# A lower bound from local energies: 8 electrons in 6 orbitals of [CH₂=CHCH₂···H···NO]⁻ with H1 1.49 Å from C2 and 1.18 Å from N

The reacting complex [CH₂=CHCH₂···H···NO]⁻, with H1 1.49 Å from C2 and 1.18 Å from N, in a straight line. Bond lengths in Å: N–O 1.20. We keep 8 electrons in 6 atom-centred combinations of RHF/6-31G orbitals, and freeze the other 32. They are 1 = sp(O), 2 = s(H1), 3 = sp(N→H1), 4 = p(N), 5 = p(O), 6 = sp(C2→H1). Only the Coulomb integrals (pp|qq) and the larger exchange integrals (pq|pq) are kept, and the mean field of the others is included in h. Off-diagonal elements of h that are smaller than 30 millihartree are dropped.

H = Σ h_pq E_pq + ½ Σ (pq|rs) (E_pq E_rs − δ_qr E_ps), where E_pq = a†_p↑ a_q↑ + a†_p↓ a_q↓. It is defined by these rounded integrals, in units of 10 millihartree, with h_pq = h_qp and (pq|rs) = (qp|rs) = (rs|pq). Any others are zero.
h11 = −367, h22 = −255, h33 = −332, h44 = −300, h55 = −329, h66 = −194, h12 = −4, h23 = −39, h26 = −26, h36 = 6, h45 = −17
(11|11) = 87, (11|22) = 24, (11|33) = 32, (11|44) = 33, (11|55) = 75, (11|66) = 16, (22|22) = 84, (22|33) = 51, (22|44) = 39, (22|55) = 26, (22|66) = 41, (33|33) = 92, (33|44) = 71, (33|55) = 36, (33|66) = 25, (44|44) = 74, (44|55) = 38, (44|66) = 22, (55|55) = 80, (55|66) = 17, (66|66) = 63
(15|15) = 13, (34|34) = 8

Proved bounds are rounded outwards, and the gaps between them come from the printed numbers. Means, estimates and other approximate numbers below are rounded one at a time, so a list of them can miss its exact total in the last digit, and one that shows as zero may just be small. The bounds and gains that are used to compare choices come from unrounded coefficients, so a proof with rounded ones can differ from them. Choices that are combined are tuned again together, so their gains do not simply add.

The aim is to bound the lowest energy E with four up and four down electrons from below, using only a guess at the sizes of the ground state's amplitudes.

## A trial state

For an upper bound use a Gutzwiller state ψ. Start from the determinant with these molecular orbitals, given as unnormalized combinations of orbitals 1 to 6:
two electrons in each of (50, 1, 0, 0, 0, 0), (0, 11, 25, 0, 0, −2), (0, 0, 0, 7, 10, 0) and (0, 9, −2, 0, 0, 25)
Expand it in occupations of the original orbitals, and multiply each term by g_p for every doubly occupied p, with g = (0.65, 0.95, 0.75, 0.6, 0.6, 0.7).
Let z1 be the number of electrons in orbital 1 minus one, m1 its up electrons minus its down electrons, and so on. Summing exactly over the determinants of ψ gives, after rounding,
⟨z⟩ ≈ (1.00, −0.23, 0.58, −0.19, 0.19, 0.65)
⟨z²⟩ ≈ (1.00, 0.49, 0.63, 0.31, 0.31, 0.69)
The off-diagonal elements of h contribute −124.0596 to its energy and the rest of H −1333.6207, both rounded up, so E ≤ −1457.68.

## One square for each pair of determinants

Choose any positive number u_I for each determinant I. If H connects I and J by the element t, take the vector v = u_J |I⟩ ± u_I |J⟩, with the sign of t. The nonnegative operator |t| v v†/(u_I u_J) has that same element, and has |t| u_J/u_I and |t| u_I/u_J on its diagonal. Subtracting one of these for every such pair leaves a diagonal operator, with the values
e_I = H_II − Σ_J |H_IJ| u_J/u_I, summed over J ≠ I.
So E is at least the lowest of these local energies, which is Barta's inequality. The off-diagonal elements of H are the h_pq, for an electron that moves between p and q, and the exchange integrals (pq|pq), for two opposite spins that change places or a pair that moves. Measure the local energies from −1356, the lowest H_II, and write a determinant by what each orbital holds.

Taking every u = 1 gives Gershgorin's bound.

The lowest local energies are those of these determinants, and of any with the same sum:
|202↑↓2⟩: 0 − 2·39 − 2·26 − 2·17 − 2·4 = −172
|202022⟩: 12 − 2·39 − 2·26 − 2·17 − 2·4 − 8 = −168
|2↑↓↑2↓⟩: 17 − 2·39 − 2·26 − 17 − 8 − 4 = −142
So E ≥ −1356 − 172 = −1528. The mean local energy, weighted by u², is about 1.23.
That mean is the energy of u itself when the signs are ignored, so no choice of u can give a bound above it.

## Improving the guess

Raising u for a determinant raises its own local energy and lowers its neighbours'. So u should grow where the local energy is lowest. Take u to be a product of factors g^f, like a Jastrow factor, where each f is a simple function of the occupations. These are the families to try:
- each orbital's charge: z1, z2, z3, z4, z5, z6
- Gutzwiller factors: z1², z2², z3², z4², z5², z6²
- spins across the strong hops: m2 m3, m2 m6, m4 m5
- charges across the strong hops: z2 z3, z2 z6, z4 z5
- both ends of a strong hop charged: z2² z3², z2² z6², z4² z5²
- other pairs of charges: z1 z3, z1 z4, z1 z5, z2 z4, z3 z4, z3 z5
- other coupled spins: m1 m2, m1 m5, m3 m4, m3 m6
A family is promising if it accounts for much of the variation in the local energy. So each round shows the share of its variance, weighted by u², that a least-squares fit gains from the family. But the bound depends only on the lowest local energies, so a family helps only if it tells those determinants from their neighbours. The last column is the lowest local energy with that family added, when all the g are tuned to make it highest (computed, not proved). We take the best by that column, for up to four rounds. After each choice we tune the g with a preference for values near 1, round them, and then adjust them in steps of 0.01 to raise the bound. That preference, as well as the rounding, can leave the bound below the value in the table.

## Round 1

| family | share of the variance | lowest local energy |
| --- | --- | --- |
| each orbital's charge | 74% | −139.4 |
| Gutzwiller factors | 24% | −150.1 |
| spins across the strong hops | 11% | −161.0 |
| charges across the strong hops | 44% | −150.3 |
| both ends of a strong hop charged | 13% | −150.1 |
| other pairs of charges | 39% | −145.8 |
| other coupled spins | 1% | −168.2 |

Take each orbital's charge. Tuning, rounding and adjusting the g gives
u = 4.04^(z1) · 0.53^(z2) · 0.66^(z3) · 0.97^(z4) · 1.12^(z5) · 0.67^(z6)

The lowest local energies are those of these determinants, and of any with the same sum, where the ratios are shown rounded:
|202022⟩: 12 − 78·0.80303 − 52·0.79104 − 34·0.86607 − 8·2.16001 − 8·0.13119 ≈ −139.55
|2↑↓2↑↓⟩: 14 − 39·1.2453 − 26·1.2642 − 39·0.8030 − 26·0.7910 − 17·1.1546 − 4·0.1312 ≈ −139.47
|2↑↓↑2↓⟩: 17 − 39·1.2453 − 26·1.2642 − 39·0.8030 − 26·0.7910 − 17·0.8661 − 8·1.0000 − 4·0.1312 ≈ −139.57
So E ≥ −1356 − 139.57 = −1495.57. The mean local energy, weighted by u², is about −57.64.

## Round 2

| family | share of the variance | lowest local energy |
| --- | --- | --- |
| Gutzwiller factors | 25% | −128.4 |
| spins across the strong hops | 25% | −124.9 |
| charges across the strong hops | 16% | −135.9 |
| both ends of a strong hop charged | 13% | −135.3 |
| other pairs of charges | 20% | −136.4 |
| other coupled spins | 2% | −124.6 |

Take other coupled spins. Tuning, rounding and adjusting the g gives
u = 3.43^(z1) · 0.53^(z2) · 0.7^(z3) · 0.92^(z4) · 0.97^(z5) · 0.9^(z6) · 1.29^(m1 m2) · 0.84^(m1 m5) · 0.99^(m3 m4) · 1.17^(m3 m6)

The lowest local energies are those of these determinants, and of any with the same sum, where the ratios are shown rounded:
|202022⟩: 12 − 78·0.7571 − 34·0.9485 − 52·0.5889 − 8·1.7273 − 8·0.1198 ≈ −124.70
|2↑↓2↑↓⟩: 14 − 39·1.1289 − 26·1.4514 − 39·0.6471 − 17·1.0650 − 26·0.5033 − 4·0.1298 ≈ −124.71
|2↑↓↑2↓⟩: 17 − 39·1.11756 − 26·1.45138 − 39·0.64066 − 17·0.93897 − 26·0.50332 − 8·0.73051 − 4·0.15452 ≈ −124.82
So E ≥ −1356 − 124.82 = −1480.82. The mean local energy, weighted by u², is about −62.02.

## Round 3

| family | share of the variance | lowest local energy |
| --- | --- | --- |
| Gutzwiller factors | 30% | −117.0 |
| spins across the strong hops | 27% | −120.5 |
| charges across the strong hops | 23% | −120.3 |
| both ends of a strong hop charged | 12% | −120.6 |
| other pairs of charges | 22% | −123.8 |

Take Gutzwiller factors. Tuning, rounding and adjusting the g gives
u = 3.03^(z1) · 0.58^(z2) · 0.76^(z3) · 0.68^(z4) · 1.05^(z5) · 1.03^(z6) · 1.02^(m1 m2) · 1.08^(m1 m5) · 1.01^(m3 m4) · 1.23^(m3 m6) · 2.28^(z1²) · 1.08^(z2²) · 0.92^(z3²) · 0.7^(z5²) · 0.88^(z6²)

The lowest local energies are those of these determinants, and of any with the same sum, where the ratios are shown rounded:
|202↑↓2⟩: 0 − 52·0.5925 − 39·0.7758 − 39·0.7605 − 17·1.0809 − 17·0.4533 − 4·0.0823 − 4·0.0706 ≈ −117.42
|2↑↓↑2↓⟩: 17 − 39·1.0691 − 26·1.3722 − 39·0.6226 − 17·0.9344 − 26·0.4351 − 8·0.6610 − 4·0.0907 ≈ −117.50
|↑↓↑↓22⟩: 62 − 4·13.1212 − 39·1.3413 − 39·0.7812 − 26·0.5731 − 17·0.8652 − 8·1.0000 − 6·0.7791 − 4·0.4808 ≈ −117.47
So E ≥ −1356 − 117.51 = −1473.51. The mean local energy, weighted by u², is about −69.76.

## Round 4

| family | share of the variance | lowest local energy |
| --- | --- | --- |
| spins across the strong hops | 22% | −114.6 |
| charges across the strong hops | 50% | −108.8 |
| both ends of a strong hop charged | 6% | −115.2 |
| other pairs of charges | 26% | −107.2 |

Take other pairs of charges. Tuning, rounding and adjusting the g gives
u = 2.44^(z1) · 0.57^(z2) · 1.04^(z3) · 0.72^(z4) · 0.84^(z5) · 1.14^(z6) · 1.04^(m1 m2) · 0.97^(m1 m5) · 1.26^(m3 m6) · 2.69^(z1²) · 1.1^(z2²) · 0.79^(z3²) · 0.91^(z4²) · 0.72^(z5²) · 0.83^(z6²) · 0.9^(z1 z3) · 0.82^(z1 z4) · 0.83^(z1 z5) · 0.91^(z2 z4) · 0.49^(z3 z4) · 0.67^(z3 z5)

The lowest local energies are those of these determinants, and of any with the same sum, where the ratios are shown rounded:
|202022⟩: 12 − 78·0.5632 − 34·1.0387 − 52·0.6018 − 8·1.0703 − 8·0.0916 ≈ −107.83
|2↑↓↑2↓⟩: 17 − 26·1.449 − 39·0.759 − 39·0.627 − 17·1.070 − 26·0.362 − 8·0.630 − 4·0.115 ≈ −107.83
|↑↓2220⟩: 145 − 39·2.19994 − 26·3.02926 − 12·4.04134 − 4·8.86720 − 4·1.06800 ≈ −107.80
So E ≥ −1356 − 107.84 = −1463.84. The mean local energy, weighted by u², is about −36.56.

## Where the slack is

The bound is about 6.16 below the upper bound. In ψ the squares account for 3.94 of that, and local energies above the lowest for 2.22. A perfect u would give about −1458.30 (computed, not proved), which is the lowest energy if every off-diagonal element of H is made negative. The rest of the way to E is the price of ignoring the signs, which can't all be favourable around every loop of moves.

## Result

So −1463.84 ≤ E ≤ −1457.68 is proved for this Hamiltonian. The window is 6.16 wide (about 62 millihartree). Diagonalizing in floating point gives E ≈ −1458.29, which isn't part of the proof.

# The same method for 8 electrons in 6 orbitals of [CH₂=CHCH₂···H···NO]⁻ with H1 2.38 Å from C2 and 1.07 Å from N

The reacting complex [CH₂=CHCH₂···H···NO]⁻, with H1 2.38 Å from C2 and 1.07 Å from N, in a straight line. Bond lengths in Å: N–O 1.20. We keep 8 electrons in 6 atom-centred combinations of RHF/6-31G orbitals, and freeze the other 32. They are 1 = sp(O), 2 = s(H1), 3 = sp(N→H1), 4 = p(N), 5 = p(O), 6 = sp(C2). Only the Coulomb integrals (pp|qq) and the larger exchange integrals (pq|pq) are kept, and the mean field of the others is included in h.

H = Σ h_pq E_pq + ½ Σ (pq|rs) (E_pq E_rs − δ_qr E_ps), where E_pq = a†_p↑ a_q↑ + a†_p↓ a_q↓. It is defined by these rounded integrals, in units of 10 millihartree, with h_pq = h_qp and (pq|rs) = (qp|rs) = (rs|pq). Any others are zero.
h11 = −366, h22 = −242, h33 = −327, h44 = −295, h55 = −327, h66 = −162, h12 = −4, h13 = 3, h23 = −41, h26 = −11, h36 = 6, h45 = −17
(11|11) = 87, (11|22) = 24, (11|33) = 32, (11|44) = 33, (11|55) = 75, (11|66) = 14, (22|22) = 78, (22|33) = 51, (22|44) = 39, (22|55) = 26, (22|66) = 28, (33|33) = 95, (33|44) = 72, (33|55) = 37, (33|66) = 19, (44|44) = 74, (44|55) = 38, (44|66) = 17, (55|55) = 81, (55|66) = 14, (66|66) = 54
(15|15) = 13, (34|34) = 8

The aim is to bound the lowest energy E with four up and four down electrons from below, using only a guess at the sizes of the ground state's amplitudes.

## A trial state

For an upper bound use a Gutzwiller state ψ. Start from the determinant with these molecular orbitals, given as unnormalized combinations of orbitals 1 to 6:
two electrons in each of (20, 1, 0, 0, 0, 0), (0, 12, 20, 0, 0, −1), (0, 0, 0, 3, 4, 0) and (0, 3, −1, 0, 0, 20)
Expand it in occupations of the original orbitals, and multiply each term by g_p for every doubly occupied p, with g = (1, 0.9, 0.75, 0.6, 0.6, 0.65).
Summing exactly over the determinants of ψ gives, after rounding,
⟨z⟩ ≈ (1.00, −0.26, 0.35, −0.15, 0.15, 0.91)
⟨z²⟩ ≈ (1.00, 0.47, 0.49, 0.30, 0.30, 0.91)
The off-diagonal elements of h contribute −113.815 to its energy and the rest of H −1304.585, both rounded up, so E ≤ −1418.40.

## One square for each pair of determinants

The off-diagonal elements of H are the h_pq, for an electron that moves between p and q, and the exchange integrals (pq|pq), for two opposite spins that change places or a pair that moves. Measure the local energies from −1324, the lowest H_II, and write a determinant by what each orbital holds.

Taking every u = 1 gives Gershgorin's bound.

The lowest local energies are those of these determinants, and of any with the same sum:
|2↑↓↓↑2⟩: 0 − 2·41 − 2·17 − 11 − 6 − 4 − 3 = −140
|202↑↓2⟩: 1 − 2·41 − 2·17 − 2·11 − 2·4 = −145
|2↑↓↑↓2⟩: 8 − 2·41 − 2·17 − 11 − 8 − 6 − 4 − 3 = −140
So E ≥ −1324 − 145 = −1469. The mean local energy, weighted by u², is about 6.74.

## Improving the guess

Take u to be a product of factors g^f, like a Jastrow factor, where each f is a simple function of the occupations. These are the families to try:
- each orbital's charge: z1, z2, z3, z4, z5, z6
- Gutzwiller factors: z1², z2², z3², z4², z5², z6²
- spins across the strong hops: m2 m3, m4 m5
- charges across the strong hops: z2 z3, z4 z5
- both ends of a strong hop charged: z2² z3², z4² z5²
- other pairs of charges: z1 z3, z1 z4, z1 z5, z2 z4, z3 z4, z3 z5
- other coupled spins: m1 m2, m1 m3, m1 m5, m2 m6, m3 m4, m3 m6
The last column is the lowest local energy with that family added, when all the g are tuned to make it highest (computed, not proved).

## Round 1

| family | share of the variance | lowest local energy |
| --- | --- | --- |
| each orbital's charge | 74% | −123.8 |
| Gutzwiller factors | 24% | −125.6 |
| spins across the strong hops | 9% | −140.0 |
| charges across the strong hops | 30% | −139.7 |
| both ends of a strong hop charged | 10% | −139.3 |
| other pairs of charges | 38% | −140.4 |
| other coupled spins | 3% | −131.9 |

Take each orbital's charge. Tuning, rounding and adjusting the g gives
u = 3.22^(z1) · 0.53^(z2) · 0.54^(z3) · 0.83^(z4) · 0.95^(z5) · 1.43^(z6)

The lowest local energies are those of these determinants, and of any with the same sum, where the ratios are shown rounded:
|2↑↓↓↑2⟩: 0 − 41·1.01887 − 41·0.98148 − 17·1.14458 − 17·0.87368 − 11·0.37063 − 6·0.37762 − 4·0.16460 − 3·0.16770 ≈ −123.83
|2↑↓↑↓2⟩: 8 − 41·1.01887 − 41·0.98148 − 17·1.14458 − 17·0.87368 − 8·1.00000 − 11·0.37063 − 6·0.37762 − 4·0.16460 − 3·0.16770 ≈ −123.83
|2↑↓↑2↓⟩: 16 − 41·1.019 − 41·0.981 − 11·2.698 − 17·0.874 − 8·1.000 − 11·0.371 − 4·0.165 − 3·0.168 ≈ −123.78
So E ≥ −1324 − 123.83 = −1447.83. The mean local energy, weighted by u², is about −45.62.

## Round 2

| family | share of the variance | lowest local energy |
| --- | --- | --- |
| Gutzwiller factors | 18% | −110.6 |
| spins across the strong hops | 22% | −113.6 |
| charges across the strong hops | 14% | −116.4 |
| both ends of a strong hop charged | 7% | −114.9 |
| other pairs of charges | 24% | −123.2 |
| other coupled spins | 2% | −122.0 |

Take Gutzwiller factors. Tuning, rounding and adjusting the g gives
u = 2.83^(z1) · 0.56^(z2) · 0.67^(z3) · 0.61^(z4) · 0.92^(z5) · 1.66^(z6) · 2.01^(z1²) · 1.08^(z2²) · 0.84^(z3²) · 0.98^(z4²) · 0.7^(z5²) · 0.67^(z6²)

The lowest local energies are those of these determinants, and of any with the same sum, where the ratios are shown rounded:
|202↑↓2⟩: 1 − 82·0.92132 − 17·1.03462 − 22·0.46621 − 17·0.45485 − 8·0.09116 ≈ −110.86
|202022⟩: 15 − 82·0.92132 − 34·0.96654 − 22·0.46621 − 8·0.82892 − 8·0.09116 ≈ −111.03
|↑↓2↓2↑⟩: 63 − 41·1.0746 − 4·10.9703 − 3·10.1071 − 11·2.1450 − 17·0.9283 − 6·1.9762 − 11·0.2441 − 4·0.4296 ≈ −110.90
So E ≥ −1324 − 111.03 = −1435.03. The mean local energy, weighted by u², is about −59.47.

## Round 3

| family | share of the variance | lowest local energy |
| --- | --- | --- |
| spins across the strong hops | 34% | −107.4 |
| charges across the strong hops | 37% | −105.7 |
| both ends of a strong hop charged | 9% | −106.5 |
| other pairs of charges | 29% | −101.3 |
| other coupled spins | 7% | −107.4 |

Take other pairs of charges. Tuning, rounding and adjusting the g gives
u = 2.78^(z1) · 0.51^(z2) · 0.78^(z3) · 0.67^(z4) · 0.91^(z5) · 1.55^(z6) · 2.77^(z1²) · 0.93^(z2²) · 0.89^(z3²) · 0.79^(z4²) · 0.8^(z5²) · 0.78^(z6²) · 0.93^(z1 z3) · 0.87^(z1 z4) · 0.75^(z1 z5) · 1.1^(z2 z4) · 0.72^(z3 z4) · 0.76^(z3 z5)

The lowest local energies are those of these determinants, and of any with the same sum, where the ratios are shown rounded:
|2↑↓↓↑2⟩: 0 − 41·1.1773 − 41·0.5819 − 17·0.7400 − 17·0.5398 − 11·0.3923 − 6·0.5340 − 3·0.0901 − 4·0.0616 ≈ −101.92
|2↑↓↑↓2⟩: 8 − 41·1.1773 − 41·0.5819 − 17·0.7400 − 17·0.5398 − 8·1.0000 − 11·0.3923 − 6·0.5340 − 3·0.0901 − 4·0.0616 ≈ −101.92
|2↑↓↑2↓⟩: 16 − 41·0.8947 − 41·0.7657 − 11·2.2046 − 17·0.8434 − 8·1.0000 − 11·0.2387 − 4·0.0821 − 3·0.0914 ≈ −101.89
So E ≥ −1324 − 101.92 = −1425.92. The mean local energy, weighted by u², is about −54.26.

## Round 4

| family | share of the variance | lowest local energy |
| --- | --- | --- |
| spins across the strong hops | 22% | −100.0 |
| charges across the strong hops | 10% | −97.8 |
| both ends of a strong hop charged | 2% | −99.8 |
| other coupled spins | 6% | −100.0 |

Take charges across the strong hops. Tuning, rounding and adjusting the g gives
u = 2.2^(z1) · 0.55^(z2) · 1.05^(z3) · 0.69^(z4) · 0.98^(z5) · 1.16^(z6) · 2.02^(z1²) · 0.7^(z2²) · 0.62^(z3²) · 0.59^(z4²) · 0.53^(z5²) · 1.18^(z6²) · 0.77^(z1 z3) · 0.83^(z1 z4) · 0.72^(z1 z5) · 0.9^(z2 z4) · 0.59^(z3 z4) · 0.74^(z3 z5) · 0.53^(z2 z3) · 0.52^(z4 z5)

The lowest local energies are those of these determinants, and of any with the same sum, where the ratios are shown rounded:
|2↑↓↓↑2⟩: 0 − 41·1.2037 − 41·0.5571 − 17·0.7409 − 17·0.4881 − 11·0.2813 − 6·0.3662 − 3·0.1465 − 4·0.0866 ≈ −99.16
|2↑↓↑↓2⟩: 8 − 41·1.2037 − 41·0.5571 − 17·0.7409 − 17·0.4881 − 8·1.0000 − 11·0.2813 − 6·0.3662 − 3·0.1465 − 4·0.0866 ≈ −99.16
|2↑↓↑2↓⟩: 16 − 41·0.8908 − 41·0.7528 − 11·1.7421 − 17·0.9035 − 8·1.0000 − 11·0.3916 − 4·0.1203 − 3·0.1506 ≈ −99.15
So E ≥ −1324 − 99.17 = −1423.17. The mean local energy, weighted by u², is about −70.09.

## Where the slack is

The bound is about 4.77 below the upper bound. In ψ the squares account for 2.28 of that, and local energies above the lowest for 2.49. A perfect u would give about −1419.07 (computed, not proved), which is the lowest energy if every off-diagonal element of H is made negative. The rest of the way to E is the price of ignoring the signs, which can't all be favourable around every loop of moves.

## Result

So −1423.17 ≤ E ≤ −1418.40 is proved for this Hamiltonian. The window is 4.77 wide (about 48 millihartree). Diagonalizing in floating point gives E ≈ −1419.06, which isn't part of the proof.